One electron on the bare nuclei of CH₂Cl₂S (SMILES SC(Cl)Cl)

The 6 nuclei of CH₂Cl₂S are fixed by this idealized Z-matrix, in bohr and degrees:
S1
C2 S1 3.4
Cl3 C2 3.35 S1 110
Cl4 C2 3.35 S1 110 Cl3 −120
H5 S1 2.55 C2 95 Cl3 60
H6 C2 2.05 S1 110 H5 180
One nonrelativistic electron in ℝ³ has H = −½Δ − Σ Zᵢ/rᵢ in atomic units. We enclose the deepest levels of this ion, CH₂Cl₂S⁵⁷⁺.

Bounds are rounded outwards (lower ones down, upper ones up). Percentages come from the printed numbers.

Near a nucleus Z, the other 5 attract by Φ + U₁ + U₂ + …, where the multipole Uₗ has the angular mean square (Mₗrˡ)²/(2l+1), so M₁ is the field. Its 1s level should be near e = −Z²/2 − Φ. Distances are shown rounded, but all sums use them unrounded.
S1: Φ = 6/3.4 + 2×17/5.53 + 1/2.55 + 1/4.53 ≈ 8.527, so e ≈ −136.527. The fields, 0.56 from Cl3, 0.56 from Cl4, 0.52 from C2, 0.15 from H5 and 1 more, combine to M₁ = 1.53; M₂ = 0.245 and M₃ = 0.058.
Cl3 and Cl4: Φ = 16/5.53 + 6/3.35 + 17/5.45 + 1/5.58 + 1/4.46 ≈ 8.206, so e ≈ −152.706. The fields at Cl3, 0.57 from Cl4, 0.53 from C2, 0.52 from S1, 0.050 from H6 and 1 more, combine to M₁ = 1.52; M₂ = 0.279 and M₃ = 0.056.

Cutting space into disjoint balls and their exterior, with Neumann conditions, lowers every level. For a nucleus alone in a ball of radius d, the slopes of hydrogen's regular s and p solutions at Zd give floors, in units of Z²: Cl (d = 0.9) has its first two levels above −0.501×289 and −0.126×289; S (d = 0.9) has its first two levels above −0.501×256 and −0.127×256; C (d = 0.7) has no level under −0.522×36; H (d = 0.5) has no level under −3.056. In Cl3's ball the others attract by at most Σ Z/(distance − 0.9) ≈ 16/4.63 + 6/2.45 + 17/4.55 + 1/4.68 + 1/3.56, which rounds up to 10.2. The exterior's potential is harmonic, so it is lowest on some ball's surface. For each ball, here are that attraction, the floors under its first two levels, and the floor under the potential on its surface.
ball | others | first | second | surface
S1 | 10.7 | −139.0 | −43.3 | −28.5
C2 | 19.8 | −38.6 | – | −28.4
Cl3, Cl4 | 10.2 | −155.0 | −46.7 | −29.1
H6 (the worst H) | 16.7 | −19.8 | – | −18.7
So at most 3 levels lie under ρ = −46.7, set by Cl3's second level, and the ground energy is at least −155, against −1682 for the united atom. The balls tried give no ρ a full hartree above the 1s levels of C, so those aren't enclosed.

With that count, Temple's lower bound lies about σ²/(−46.7 − e) under the energy of a trial function with variance σ². A plain 1s has σ² ≈ M₁²/Z² + 9M₂²/2Z⁴ + 45M₃²/Z⁶. The factor 1 + Σ Uₗ(1/(lZ²) + r/((l+1)Z)), over l ≤ L, cancels those multipoles and gains about 9M₁²/4Z⁴ + 15M₂²/2Z⁶ + 525M₃²/8Z⁸.
S1: σ² ≈ 1.53²/256 + 0.245²/14564 + 0.058²/372827 ≈ 0.0091, and with every remainder bounded it is at most 0.0092, costing 0.0092/89.8 = 0.00010. Polarizing gains 8.0×10⁻⁵ + 2.7×10⁻⁸ + 5.1×10⁻¹¹, and leaves σ² ≤ 4.8×10⁻⁶, 5.7×10⁻⁸, 4.7×10⁻⁸ for L = 1, 2, 3.
Cl3 and Cl4: σ² ≈ 1.52²/289 + 0.279²/18560 + 0.056²/536390 ≈ 0.0080, and with every remainder bounded it is at most 0.0081, costing 0.0081/106 = 7.6×10⁻⁵. Polarizing gains 6.2×10⁻⁵ + 2.4×10⁻⁸ + 3.0×10⁻¹¹, and leaves σ² ≤ 4.7×10⁻⁶, 3.5×10⁻⁸, 2.9×10⁻⁸ for L = 1, 2, 3.

Lehmann's method treats the 3 functions together: if (H−λ)(H−ρ) is negative on the span of m of them, m levels lie between λ and ρ. Terms between sites are bounded by Cauchy–Schwarz. This and Ritz's upper bounds take 0.3 s of interval arithmetic. The table has each level's enclosure without polarization, its widths before rounding as L grows, and the best enclosure.
level | near | L=0 | widths at L=1, 2, 3 | best | width/Φ
1 | Cl3/Cl4 | [−152.706221, −152.706144] | 4×10⁻⁸, 3×10⁻¹⁰, 2×10⁻¹⁰ | [−152.706207080, −152.706207079] | 1×10⁻⁸%
2 | Cl3/Cl4 | [−152.706221, −152.706144] | 4×10⁻⁸, 3×10⁻¹⁰, 2×10⁻¹⁰ | [−152.706207080, −152.706207079] | 1×10⁻⁸%
3 | S1 | [−136.52667, −136.52656] | 5×10⁻⁸, 6×10⁻¹⁰, 5×10⁻¹⁰ | [−136.526647611, −136.526647610] | 1×10⁻⁸%

Cl3 and Cl4, 5.45 apart, have an element of H − e of at most 8×10⁻¹⁷ between their functions. Levels 1 and 2 aren't resolved, and differ by at most 1.0×10⁻⁹. To more digits S1's e is in [−136.5265671, −136.5265670], so level 3 lies between 8.05×10⁻⁵ and 8.07×10⁻⁵ below it. The balls' −155 was 1.5% too low.